A renormalized lower bound for the spin-½ XXZ chain with off-diagonal exchange

Each site n ∈ ℤ has a spin Sₙ of length ½ (ħ = 1), and

H = Σₙ [SˣₙSˣₙ₊₁ + SʸₙSʸₙ₊₁ + 2 SᶻₙSᶻₙ₊₁ + 0.25 (SᶻₙSˣₙ₊₁ + SˣₙSᶻₙ₊₁)].

Bound the ground-state energy per site, e, by consistent marginals that a matrix-product tensor compresses.

Bounds are rounded outwards (lower ones down, upper ones up). Gaps come from the printed numbers.

Turning every second spin by π about y makes the summand −SˣₙSˣₙ₊₁ + SʸₙSʸₙ₊₁ − 2 SᶻₙSᶻₙ₊₁ − 0.25 (SᶻₙSˣₙ₊₁ + SˣₙSᶻₙ₊₁), and all below is in that frame. Take the matrix-product state with A(↑) = [[15, −1], [−1, 0]] and A(↓) = [[2, 7], [7, 0]]. On the entries 11, 12, 22 of a symmetric M, its transfer map M → ΣAMAᵀ is [[229, −2, 50], [−1, 50, 0], [50, 0, 0]], with leading eigenvalue 239.45. Contracting with the fixed point [[0.827, −0.004], [−0.004, 0.173]] (shown rounded) on both sides gives ⟨SˣₙSˣₙ₊₁⟩ = 0.1027, ⟨SʸₙSʸₙ₊₁⟩ = −0.0957, ⟨SᶻₙSᶻₙ₊₁⟩ = 0.2030, ⟨SᶻₙSˣₙ₊₁⟩ = 0.0275 and ⟨SˣₙSᶻₙ₊₁⟩ = 0.0275, so e ≤ −0.6181. Bond dimension χ = 48 gives e ≤ −0.62279. The best product state found has −0.51475, which puts the correlation energy at about 0.10804. Gaps to −0.62279, in brackets below, are fractions of that.

Minimizing the energy over density matrices of a window whose left and right marginals agree gives e ≥ −1.00001 on 2 sites (349%), −0.687 on 3 (59%), −0.687 on 4 (59%), −0.647 on 5 (22%), −0.647 on 6 (22%) and −0.635 on 7 (11%), the last in 4 s.

Beyond six sites, keep only ω = (1⊗W⊗1)ρ(1⊗W⊗1)ᵀ, of side 4χ², where W sends the inner spins to the product of their matrices: ↑↑ → [[226, −15], [−15, 1]], ↑↓ → [[23, 105], [−2, −7]], ↓↑ → [[23, −2], [105, −7]], ↓↓ → [[53, 14], [14, 49]], and so on. If R and L multiply in one more spin's matrix on the right and on the left, the next length's ω′ ⪰ 0 has tr_right ω′ = (1⊗R)ω(1⊗R)ᵀ and tr_left ω′ = (L⊗1)ω(L⊗1)ᵀ. The true state meets all these conditions whatever the tensor, so each entry below is a lower bound on e. A column ends when it stalls, closes the gap or grows costly.

sites | side of ρ | the tensor above | a χ = 3 tensor with energy −0.62197 | a χ = 4 tensor with energy −0.62252
8 | 256 | −0.635 (11%), 0.4 s | −0.635 (11%), 0.8 s | −0.635 (11%), 5 s
12 | 4096 | −0.6314 (8.0%), 0.6 s | −0.6270 (3.9%), 2 s | −0.6267 (3.6%), 16 s
16 | 65536 | −0.6313 (7.9%), 0.8 s | −0.6252 (2.2%), 3 s | −0.6246 (1.7%), 27 s
24 | 2²⁴ | not run | −0.6246 (1.7%), 5 s | −0.62373 (0.87%), 56 s
32 | 2³² | not run | −0.6246 (1.7%), 8 s | not run

Compression leaves a gap of 0.00094 at best in this table, 13 times smaller than the 0.01221 of seven full sites. A random χ = 2 tensor gives −0.6301 (6.8%) on 12 sites, which beats the tensor above there. Altogether −0.62373 ≤ e ≤ −0.62279. The lower bound comes from the table's entry for 24 sites and χ = 4, and the upper from the state with χ = 48, by separate certificates that are not printed.

uncertified mean, in the turned frame | optimum on 24 sites, χ = 4 | a trial state of large χ
SˣₙSˣₙ₊₁ | 0.1117 | 0.1097
SʸₙSʸₙ₊₁ | −0.1075 | −0.1052
SᶻₙSᶻₙ₊₁ | 0.1969 | 0.1984
SᶻₙSˣₙ₊₁ | 0.0213 | 0.0222
SˣₙSᶻₙ₊₁ | 0.0213 | 0.0222